Which operators carry a lower bound: 8 electrons in 6 orbitals of beryllium difluoride

Beryllium difluoride (BeF₂, SMILES F[Be]F, with its heavy atoms numbered from the left). It lies along z. Bond lengths in Å: Be–F3 1.37. We keep 8 electrons in 6 localized RHF/cc-pVDZ orbitals, and freeze the other 14. Filled in the mean field: 1 = σ(Be–F3), 2 = px(F1), 3 = px(F3), 4 = py(F3). Empty: 5 = px(Be), 6 = py(Be).

Let a_p and b_p remove an up and a down electron from orbital p, and E_pq = a_p†a_q + b_p†b_q. Then H = Σ h_pq E_pq + ½ Σ (pq|rs) (E_pq E_rs − δ_qr E_ps) is defined by these rounded integrals, with h_pq = h_qp and (pq|rs) = (qp|rs) = (rs|pq). Any others are set to zero. That can drop small repulsion integrals, apart from their mean field, which we add to h. With that and the rounding, this H is only a model of the active space. Energies are in millihartree.
h11 = −5764, h22 = −2709, h33 = −4823, h44 = −4822, h55 = −2435, h66 = −2448, h23 = 22, h25 = 20, h35 = 525, h46 = 524
(11|11) = 970, (11|22) = 219, (11|33) = 802, (11|44) = 802, (11|55) = 368, (11|66) = 368, (22|22) = 838, (22|33) = 197, (22|44) = 197, (22|55) = 340, (22|66) = 326, (33|33) = 838, (33|44) = 757, (33|55) = 340, (33|66) = 326, (44|44) = 838, (44|55) = 326, (44|66) = 340, (55|55) = 365, (55|66) = 331, (66|66) = 365
(13|13) = 130, (14|14) = 130, (15|15) = 11, (16|16) = 11, (25|25) = 45, (26|26) = 4, (34|34) = 40, (35|35) = 45, (36|36) = 4, (45|45) = 4, (46|46) = 45, (56|56) = 17
(11|23) = −5, (11|25) = 22, (11|35) = −110, (11|46) = −110, (22|23) = −7, (22|25) = −135, (22|35) = 19, (22|46) = 18, (33|23) = −7, (33|25) = 19, (33|35) = −135, (33|46) = −117, (44|23) = −6, (44|25) = 18, (44|35) = −117, (44|46) = −135, (55|23) = 2, (55|25) = 6, (55|35) = 6, (66|46) = 6
(13|15) = −20, (14|16) = −20, (23|25) = 3, (23|35) = 3, (23|46) = 2, (26|56) = 3, (34|36) = −9, (34|45) = −9, (34|56) = 7, (35|46) = 36, (36|45) = 4, (36|56) = 3, (45|56) = 3

E₀ is the lowest energy of this finite-basis H for 8 electrons with total spin 0. ⟨H⟩ is linear in the moments γ_pq = ⟨E_pq⟩ and Γ(pq|rs) = ⟨E_pq E_rs⟩ − δ_qr γ_ps, the spin-free one- and two-electron reduced density matrices (RDMs). As H is real, we can take the state to be real, with γ_pq = γ_qp and Γ(pq|rs) = Γ(rs|pq) = Γ(qp|sr). Minimizing ⟨H⟩ over all values of the moments that meet a chosen set of necessary conditions is a semidefinite program, and gives a lower bound (the variational 2-RDM method, or bootstrap).

Our operators are the excitations E_pq, the triplet excitations M_pq = √6 b_p†a_q, the singlet pairs S_pq = b_q a_p + b_p a_q, the triplet pairs T_pq = √6 a_q a_p, the hole pairs S† and T†, and c_p = √2 a_p and c†. The square roots only clear fractions. Averaging a state over all directions of its spin leaves γ and Γ unchanged, so we always do so, for trial states too. Then γ and Γ determine the averages of our operators' products. Normal ordering gives
⟨E_pq†E_rs⟩ = δ_pr γ_qs + Γ(qp|rs)
⟨M_pq†M_rs⟩ = 3δ_pr γ_qs − Γ(qp|rs) − 2Γ(qs|rp)
⟨S_pq†S_rs⟩ = Γ(pr|qs) + Γ(ps|qr)
⟨T_pq†T_rs⟩ = Γ(pr|qs) − Γ(ps|qr)
For holes, add 2δ_pq w_rs + 2δ_rs w_pq − δ_ps w_rq − δ_rq w_ps to each Γ(pq|rs), where w = δ − γ.

The N-representability conditions that we impose are:
- Sum rules, two for the number of electrons and one for the total spin: R = Σ γ_pp − 8, R_pq = Σ_r Γ(pq|rr) − 7γ_pq and V_pq = Σ_r Γ(pr|rq) + 2γ_pq are zero.
- Box bounds: 0 ≤ γ_pp ≤ 2, 0 ≤ Γ(pp|qq) ≤ 4, and any other γ is within ±1 and Γ within ±2.
- ⟨A†A⟩ ≥ 0 for each single operator A above.
- The square O†O has ⟨O†O⟩ ≥ 0 for every real combination O of the operators in a chosen basis, so that their moment matrix ⟨A†B⟩ is positive semidefinite. It has a block for each type of operator, and the constant 1 counts as type E. Complete blocks give the P (S, T), Q (S†, T†) and G (E, M) conditions.

This H is small enough to diagonalize, so we do that first. To make a trial state, we take the main kets of the exact lowest state, and optimize and round their amplitudes. This trial state, which we don't normalize, gives an upper bound. In its kets, pq creates the singlet pair a_p†b_q† + a_q†b_p†, and pp creates a_p†b_p†.
ψ = 1000|11 22 33 44⟩ − 29|11 22 33 66⟩ − 29|11 22 44 55⟩ − 28|11 33 44 55⟩ − 22|11 22 35 46⟩ + 13|11 22 33 46⟩ + 13|11 22 35 44⟩ + 6|11 25 33 44⟩ + 5|11 22 35 66⟩ + 5|11 22 46 55⟩ − 2|11 22 33 55⟩ + 2|11 22 34 56⟩ − 2|11 22 44 66⟩ − 2|11 33 44 66⟩ − 2|22 33 44 55⟩ − 2|22 33 44 66⟩ − |11 33 46 55⟩
Its energy is U ≈ −21463.142, and its correlation energy, counted from its first ket, is 7.1. The orbitals hold 2.00, 2.00, 2.00, 2.00, 0.01 and 0.00 electrons, each rounded separately. By the gap we mean U minus the lower bound, and by a gain or loss a rise or fall of the lower bound. We also use E₀ to judge our progress and decide when to stop.

We start with all 157 operators in the basis. The bound is then −21463.253, and the gap is 0.111. Adding the T1 and T2 conditions as well, ⟨O†O + OO†⟩ ≥ 0 for every cubic O, would leave 0.017. The question is which of our operators the bound needs, if we let the gap grow to a limit of about 2.2. Choices are made before rounding, and ties or very near ties are broken arbitrarily. Gains, losses and computed bounds follow from the rounded gaps, so a very small gain or loss shows as zero. Moments, matrix entries, weights and other diagnostics are each rounded from unrounded values, so they can disagree in the last digits, or show as zero when small. Numbers are computed in floating point unless they are called proved. Proved bounds are rounded outwards, and the windows between them come from the printed numbers, as do percentages. By the minimizer we mean the optimal moments, taken near their analytic centre if they aren't unique.

Leaving aside the smallest blocks:
block | operators | gap without it | gap with no other block
E | 37 | 6.50 | 14.68
M | 36 | 0.249 | 185.7
S | 21 | 0.129 | 2733
S† | 21 | 3.04 | 2159
T | 15 | 0.111 | 5852
T† | 15 | 1.028 | 5838

The dual solution is a certificate: it writes ⟨H⟩ as the bound plus nonnegative terms, such as weighted squares. A term's slack is its value in ψ, so the slacks add up to the gap and show where the bound, or ψ, falls short. In a tight certificate, an operator's square can therefore have a large weight only if the operator nearly annihilates ψ. A certificate's split into squares isn't unique, so squares that we quote in different places can come from different splits.

These are some of the certificate's main squares:
weight | operator | slack
388 | M22 + 0.68 M55 + 0.68 M44 + 0.68 M33 + … | 0.002
358 | S22† − 0.14 S25† + 0.03 S55† + … | 0.002
326 | T34† − 0.1 T36† + 0.1 T45† + … | 0.008
161 | E35 + 0.88 E46 + 0.26 E22 + 0.16 E55 + … | 0.016
151 | S33† − 0.25 S35† + 0.06 S44† + 0.05 S25† + … | 0.007
105 | M66 + 0.94 M55 + 0.93 M33 + 0.92 M44 + … | 0.005
73 | T45† + 0.99 T36† − 0.11 T24† + … | 0.022
The sum M33 + M55 is √6 times the spin-lowering operator of px(F3) and px(Be) together, whose spins largely cancel: its square averages to 0.00031 in ψ, against 0.0077 for M55 alone.
To see why S22† and S55† go together, note that S22†|11 33 44 55⟩ = S55†|11 22 33 44⟩. These kets have amplitudes −28 and 1000 in ψ, so they cancel in S22† + 0.028 S55†. Its square averages to 0.000022 in ψ, against 0.0031 for S22† alone.
Since T34† puts an electron into the nearly full px(F3), it nearly annihilates ψ, and its square averages to only 0.0032 there.

Losses from leaving out sum rules instead: the R_pp → 0.000; the other R_pq → 0.000; the spin rules → 0.024; all but R → 0.274.

We first remove the whole of blocks S, T, c and c†, which leaves a gap of 0.129. We then try removing each operator in turn, and drop E11, E12, E13, E14, E15, E16, E21, E24, E26, E31, E41, E42, E51, E61, E62, E65, M11, M13, M14, M15, M16, M23, M24, M31, M41, M42, M45, M51, M61, M62, M63, S12†, S13†, S14†, S15†, S16†, S26†, T12†, T13†, T14†, T15†, T16†, T25†, T26† and T46†, which add little. That leaves a gap of 0.140. From here we remove one operator at a time. Removing an operator is like adding an infinite ε to its diagonal entry in the moment matrix. As ε grows, the bound falls at the rate Z, the operator's diagonal entry in the certificate's Gram matrix. But Z shrinks as other operators take over, at first over the range r = −Z/(dZ/dε). So Zr is a rough guide to the loss. It is usually too low, and far too low if the others can't take over fully. One extra solve gives Z and r for every operator, from the interior-point solver's Hessian on the central path at a barrier weight of gap/200. The first time, we try every removal by solving again. After that we try the four with the least Zr, five at random, and those that lost least when last tried. We take the one that loses least, and the tables show it with a random sample of the others that we tried.

Next we remove these, with the gap after each: E34 → 0.141; M52 → 0.142; E54 → 0.144; M12 → 0.147; M21 → 0.147; S24† → 0.150; S23† → 0.153; M54 → 0.157.

With 56 operators left, the gap is 0.157. We try 13 removals, and show 9.
operator | Z | r | Zr | loss
E43 | 1.2 | 0.0028 | 0.003 | 0.006
M33 | 114 | 0.000018 | 0.002 | 0.019
M43 | 1.4 | 0.0038 | 0.005 | 0.014
M44 | 111 | 0.000018 | 0.002 | 0.040
M66 | 117 | 0.000019 | 0.002 | 0.256
S36† | 11 | 0.00062 | 0.007 | 0.072
T23† | 1.7 | 0.0032 | 0.005 | 0.017
T24† | 0.83 | 0.0017 | 0.001 | 0.037
T35† | 107 | 0.00013 | 0.014 | 0.017
We remove E43, which moves an electron from px(F3) to py(F3).
The new minimizer has Γ(34|56) = −0.0032 (−0.0002 in ψ; coefficient 14 in ⟨H⟩, counting every term with this moment). For A = E45, B = E43 and C = E56,
⟨A†A⟩ = γ55 + Γ(45|54) = 0.00073
⟨A†B⟩ = γ35 + Γ(34|45) = −0.00109, ⟨B†B⟩ = γ33 + Γ(34|43) = 0.0040
⟨A†C⟩ = Γ(45|65) = −0.00038, ⟨B†C⟩ = Γ(34|56) = −0.00318, ⟨C†C⟩ = γ66 + Γ(56|65) = 0.0039
So O = A + 0.7B + 0.6C has ⟨O†O⟩ = −0.00056, against 0.0021 in ψ.

Next we remove E63, which leaves a gap of 0.173.

With 54 operators left, the gap is 0.173. We try 13 removals, and show 7.
operator | Z | r | Zr | loss
E53 | 0.80 | 1.6 | 1.3 | 2.269
M22 | 224 | 0.000034 | 0.008 | 79.9
M26 | 2.9 | 0.0076 | 0.022 | 0.158
M66 | 112 | 0.000021 | 0.002 | 0.262
T23† | 1.8 | 0.0033 | 0.006 | 0.016
T24† | 1.0 | 0.0015 | 0.002 | 0.035
T35† | 104 | 0.00014 | 0.015 | 0.016
We remove T23†, which puts a triplet pair into px(F1) and px(F3).
The new minimizer has γ25 = 0.0120 (0.0116 in ψ; coefficient 40 in ⟨H⟩) and Γ(33|55) = 0.0052 (0.0058 in ψ). For A = T35† and B = T23†,
⟨A†A⟩ = 6 − 3γ33 − 3γ55 + Γ(33|55) − Γ(35|53) = 0
⟨A†B⟩ = 3γ25 + Γ(23|35) − Γ(25|33) = 0.00082, ⟨B†B⟩ = 6 − 3γ22 − 3γ33 + Γ(22|33) − Γ(23|32) = 0.0012
So O = A − 0.5B has ⟨O†O⟩ = −0.00052, against 0.000048 in ψ.

Next we remove T35†, which leaves a gap of 0.189.

With 52 operators left, the gap is 0.189. We try 10 removals, and show 7.
operator | Z | r | Zr | loss
1 | 1852 | 0.000012 | 0.022 | 0.595
M33 | 104 | 0.000022 | 0.002 | 0.019
M36 | 1.4 | 0.0055 | 0.008 | 0.447
M43 | 1.7 | 0.0042 | 0.007 | 0.016
M44 | 102 | 0.000021 | 0.002 | 0.025
S35† | 11 | 0.0073 | 0.080 | 116.1
T24† | 1.0 | 0.0014 | 0.001 | 0.020
We remove M43, which moves an electron from px(F3) to py(F3) and flips its spin.
The new minimizer has Γ(36|56) = −0.0015 (0.0000 in ψ; coefficient 6 in ⟨H⟩) and Γ(34|56) = −0.005 (0.000 in ψ; coefficient 14 in ⟨H⟩). For A = M36, B = M65, C = M43 and D = M34,
⟨A†A⟩ = 3γ66 − 2Γ(33|66) − Γ(36|63) = 0.0047
⟨A†B⟩ = −3Γ(36|56) = 0.0045, ⟨B†B⟩ = 3γ55 − 2Γ(55|66) − Γ(56|65) = 0.0109
⟨A†C⟩ = −3Γ(34|36) = 0.0011, ⟨B†C⟩ = −Γ(34|65) − 2Γ(35|64) = −0.0088, ⟨C†C⟩ = 3γ33 − 2Γ(33|44) − Γ(34|43) = 0.0100
⟨A†D⟩ = 3γ46 − 2Γ(33|46) − Γ(34|63) = −0.0034, ⟨B†D⟩ = −Γ(34|56) − 2Γ(36|54) = 0.0038, ⟨C†D⟩ = −3Γ(34|34) = −0.0013, ⟨D†D⟩ = 3γ44 − 2Γ(33|44) − Γ(34|43) = 0.010
So O = A − B − 0.7C + 0.5D has ⟨O†O⟩ = −0.0062, against 0.0087 in ψ.

Next we remove M33, which leaves a gap of 0.220.

With 50 operators left, the gap is 0.220. We try 12 removals, and show 6.
operator | Z | r | Zr | loss
E32 | 6.2 | 0.0022 | 0.014 | 0.048
M32 | 0.19 | 0.019 | 0.004 | 0.017
M64 | 0.030 | 2.2 | 0.066 | 0.109
S25† | 41 | 0.00049 | 0.020 | 0.044
S35† | 11 | 0.0094 | 0.10 | 116.2
T24† | 1.0 | 0.0016 | 0.002 | 0.029
We remove M32, which moves an electron from px(F1) to px(F3) and flips its spin. That makes the constant matter more: its loss rises from 1.143 to 2.112.
The new minimizer has Γ(22|23) = 0.0020 (−0.0002 in ψ; coefficient −14 in ⟨H⟩). For A = M22 and B = M32,
⟨A†A⟩ = 3γ22 − 3Γ(22|22) = 0.0004
⟨A†B⟩ = −3Γ(22|23) = −0.0059, ⟨B†B⟩ = 3γ22 − 2Γ(22|33) − Γ(23|32) = 0.013
So O = A + 0.4B has ⟨O†O⟩ = −0.0022, against 0.0026 in ψ.

Next we remove T24†, which leaves a gap of 0.268.

With 48 operators left, the gap is 0.268. We try 8 removals.
operator | Z | r | Zr | loss
E44 | 39 | 0.00026 | 0.010 | 20.09
E56 | 2.0 | 0.0074 | 0.015 | 0.456
M34 | 8.5 | 0.0036 | 0.031 | 0.061
M35 | 29 | 0.0051 | 0.15 | 0.275
M44 | 6.0 | 0.0018 | 0.011 | 0.027
M46 | 32 | 0.0042 | 0.13 | 5.73
S36† | 4.7 | 0.0010 | 0.005 | 0.051
S45† | 8.6 | 0.0012 | 0.010 | 0.084
We remove M44, which flips the spin in py(F3).
The new minimizer has Γ(26|62) = −0.0051 (−0.0043 in ψ; coefficient 4 in ⟨H⟩) and Γ(66|66) = 0.0029 (0.0018 in ψ). For A = M22, B = M66 and C = M44,
⟨A†A⟩ = 3γ22 − 3Γ(22|22) = 0.0005
⟨A†B⟩ = −Γ(22|66) − 2Γ(26|62) = 0.0017, ⟨B†B⟩ = 3γ66 − 3Γ(66|66) = 0.0067
⟨A†C⟩ = −Γ(22|44) − 2Γ(24|42) = 0.0003, ⟨B†C⟩ = −Γ(44|66) − 2Γ(46|64) = −0.0076, ⟨C†C⟩ = 3γ44 − 3Γ(44|44) = 0.0078
So O = A − B − 0.9C has ⟨O†O⟩ = −0.0041, against 0.00038 in ψ.

With 47 operators left, the gap is 0.295. We try 12 removals, and show 6.
operator | Z | r | Zr | loss
E23 | 15 | 0.0021 | 0.032 | 0.368
E44 | 37 | 0.00029 | 0.011 | 20.10
E45 | 7.0 | 0.0034 | 0.024 | 0.523
M25 | 5.4 | 0.0044 | 0.024 | 0.080
M34 | 6.0 | 0.0047 | 0.028 | 0.050
S45† | 4.0 | 0.0027 | 0.011 | 0.128
We remove M34, which moves an electron from py(F3) to px(F3) and flips its spin.
The new minimizer has Γ(56|56) = −0.0029 (0.0004 in ψ; coefficient 17 in ⟨H⟩) and Γ(55|66) = 0.0040 (0.0023 in ψ). For A = M56, B = M34 and C = M65,
⟨A†A⟩ = 3γ66 − 2Γ(55|66) − Γ(56|65) = 0.008
⟨A†B⟩ = −Γ(34|65) − 2Γ(35|64) = −0.0092, ⟨B†B⟩ = 3γ44 − 2Γ(33|44) − Γ(34|43) = 0.010
⟨A†C⟩ = −3Γ(56|56) = 0.009, ⟨B†C⟩ = −Γ(34|56) − 2Γ(36|54) = 0.005, ⟨C†C⟩ = 3γ55 − 2Γ(55|66) − Γ(56|65) = 0.012
So O = A + 0.8B − 0.7C has ⟨O†O⟩ = −0.013, against 0.0087 in ψ.

With 46 operators left, the gap is 0.345. We try 13 removals, and show 6.
operator | Z | r | Zr | loss
E22 | 124 | 0.00081 | 0.10 | 675
E33 | 46 | 0.00031 | 0.014 | 20.12
E36 | 4.1 | 0.0012 | 0.005 | 11.97
M25 | 5.8 | 0.0049 | 0.028 | 0.112
S25† | 49 | 0.0018 | 0.088 | 0.101
S66† | 0.15 | 3.7 | 0.56 | 38.5
We remove S25†, which puts a singlet pair into px(F1) and px(Be).
The new minimizer has γ23 = 0.0029 (−0.0002 in ψ; coefficient 44 in ⟨H⟩) and γ55 = 0.0070 (0.0059 in ψ). For A = S25† and B = S35†,
⟨A†A⟩ = 2 − γ22 − γ55 + Γ(22|55) + Γ(25|52) = 0
⟨A†B⟩ = −γ23 + Γ(23|55) + Γ(25|53) = −0.0039, ⟨B†B⟩ = 2 − γ33 − γ55 + Γ(33|55) + Γ(35|53) = 0.005
So O = A + 0.5B has ⟨O†O⟩ = −0.0027, against 0.0017 in ψ.

Next we remove E52, which leaves a gap of 0.532.

With 44 operators left, the gap is 0.532. We try 13 removals, and show 8.
operator | Z | r | Zr | loss
E44 | 36 | 0.00037 | 0.013 | 20.13
M26 | 1.4 | 0.0051 | 0.007 | 12.01
M36 | 1.2 | 0.0072 | 0.009 | 0.405
M64 | 0.030 | 2.5 | 0.075 | 0.122
S33† | 155 | 0.022 | 3.4 | 384
S34† | 282 | 0.014 | 3.9 | 1.305
S35† | 14 | 0.011 | 0.15 | 144.2
S36† | 13 | 0.0018 | 0.023 | 0.091
We remove S36†, which puts a singlet pair into px(F3) and py(Be).
The new minimizer has Γ(33|46) = 0.054 (0.049 in ψ; coefficient −234 in ⟨H⟩). For A = S34† and B = S36†,
⟨A†A⟩ = 2 − γ33 − γ44 + Γ(33|44) + Γ(34|43) = 0.0016
⟨A†B⟩ = −γ46 + Γ(33|46) + Γ(34|63) = 0.0050, ⟨B†B⟩ = 2 − γ33 − γ66 + Γ(33|66) + Γ(36|63) = 0.0021
So O = A − B has ⟨O†O⟩ = −0.0063, against 0.0020 in ψ.

Next we remove S45†, which leaves a gap of 0.767.

With 42 operators left, the gap is 0.767. We try 14 removals, and show 6.
operator | Z | r | Zr | loss
E36 | 7.7 | 0.0017 | 0.013 | 11.98
M36 | 2.2 | 0.0039 | 0.009 | 0.436
M53 | 0.034 | 3.1 | 0.11 | 0.197
M64 | 0.040 | 3.4 | 0.14 | 0.262
M66 | 11 | 0.024 | 0.26 | 0.616
S34† | 250 | 0.023 | 5.8 | 1.070
We remove M53, which moves an electron from px(F3) to px(Be) and flips its spin.
The new minimizer has Γ(33|55) = 0.0077 (0.0058 in ψ) and Γ(35|35) = −0.070 (−0.057 in ψ; coefficient 45 in ⟨H⟩). For A = M35 and B = M53,
⟨A†A⟩ = 3γ55 − 2Γ(33|55) − Γ(35|53) = 0.0046
⟨A†B⟩ = −3Γ(35|35) = 0.211, ⟨B†B⟩ = 3γ33 − 2Γ(33|55) − Γ(35|53) = 5.97
So O = A − 0.04B has ⟨O†O⟩ = −0.0027, against 0.0011 in ψ.

With 41 operators left, the gap is 0.964. We try 10 removals, and show 7.
operator | Z | r | Zr | loss
E44 | 24 | 0.00030 | 0.007 | 35.9
E45 | 5.1 | 0.0047 | 0.024 | 12.48
E56 | 3.6 | 0.0078 | 0.028 | 0.473
M26 | 1.2 | 0.0076 | 0.009 | 12.00
M36 | 2.8 | 0.0037 | 0.010 | 0.484
M64 | 0.037 | 3.5 | 0.13 | 0.251
S56† | 0.26 | 5.0 | 1.3 | 1.827
We remove M64, which moves an electron from py(F3) to py(Be) and flips its spin.
The new minimizer has Γ(44|66) = 0.0056 (0.0026 in ψ) and Γ(46|46) = −0.078 (−0.057 in ψ; coefficient 45 in ⟨H⟩). For A = M46 and B = M64,
⟨A†A⟩ = 3γ66 − 2Γ(44|66) − Γ(46|64) = 0.0037
⟨A†B⟩ = −3Γ(46|46) = 0.234, ⟨B†B⟩ = 3γ44 − 2Γ(44|66) − Γ(46|64) = 5.97
So O = A − 0.04B has ⟨O†O⟩ = −0.0055, against 0.0011 in ψ.

With 40 operators left, the gap is 1.215. We try 9 removals, and show 7.
operator | Z | r | Zr | loss
E25 | 29 | 0.0055 | 0.16 | 16.87
E44 | 34 | 0.00041 | 0.014 | 36.0
E56 | 3.1 | 0.0075 | 0.023 | 0.559
M36 | 1.7 | 0.0070 | 0.012 | 0.480
M66 | 16 | 0.025 | 0.40 | 0.634
S34† | 290 | 0.026 | 7.5 | 3.93
T36† | 39 | 0.017 | 0.66 | 44.4
We remove M36, which moves an electron from py(Be) to px(F3) and flips its spin.
The new minimizer has Γ(36|56) = −0.094 (0.00 in ψ; coefficient 6 in ⟨H⟩), γ55 = 0.01, γ66 = 0.01, Γ(33|66) = 0.01, Γ(36|63) = −0.01, Γ(55|66) = 0.01 and Γ(56|65) = 0.00. For O = M36 − M65,
⟨O†O⟩ = [3γ66 − 2Γ(33|66) − Γ(36|63)] + [3γ55 − 2Γ(55|66) − Γ(56|65)] + 6Γ(36|56) = 0.02 + 0.01 − 0.56 = −0.53, against 0.018 in ψ.

Every removal that we try now would take the gap past our limit, so we stop. A check of all the removals shows that the cheapest, of E56, would raise it to 2.366. We end with these 39 operators, for which the bound is −21464.837 and the gap is 1.695:
Block E: 1, E22, E23, E25, E32, E33, E35, E36, E44, E45, E46, E53, E55, E56, E64, E66
Block M: M22, M25, M26, M35, M46, M55, M56, M65, M66
Block S†: S11†, S22†, S33†, S34†, S35†, S44†, S46†, S55†, S56†, S66†
Block T†: T34†, T36†, T45†, T56†

Losses don't add. Two operators that can stand in for each other lose more together than the sum, and two that need each other lose less. We try a random 40 of the 457 pairs that share an orbital or a block. These are the three that lose most relative to the sum, the two that lose least, and three more at random:
A | B | without A | without B | without both
E32 | E64 | 3.38 | 2.69 | 14.44
E53 | E66 | 2.60 | 181.4 | 204.1
E55 | M56 | 314 | 32.3 | 328
E56 | E64 | 0.671 | 2.69 | 3.36
E56 | M66 | 0.671 | 0.681 | 64.3
M22 | M46 | 81.2 | 87.4 | 89.0
M35 | T36† | 0.976 | 44.3 | 72.9
S22† | S55† | 96.3 | 120.5 | 128.6

The sum-of-squares certificate for the conditions that we chose, rounded to rational numbers and verified in exact arithmetic, proves E₀ ≥ −21464.837. These are some of its main squares:
weight | operator | slack
319 | S22† + 0.04 S33† + 0.04 S55† + 0.03 S35† + … | 0.05
226 | T34† − 0.05 T36† + 0.05 T45† + … | 0.02
164 | E46 + 0.66 E22 + 0.64 E35 − 1.74 + … | 0.23
156 | S33† − 0.1 S35† + 0.05 S44† + 0.04 S55† + … | 0.05
145 | S44† − 0.11 S46† + 0.04 S66† + … | 0.07
79 | E35 + 0.56 E22 + 0.51 E66 − 1.36 + … | 0.14
Since S22† puts an electron into the nearly full px(F1), it nearly annihilates ψ, and its square averages to only 0.0031 there.

With the trial state, we have proved −21464.837 ≤ E₀ ≤ −21463.141, a window of 1.696, or 24% of ψ's correlation energy. Our earlier diagonalization gave E₀ ≈ −21463.158, so the lower bound is off by 1.679 and the upper by 0.017.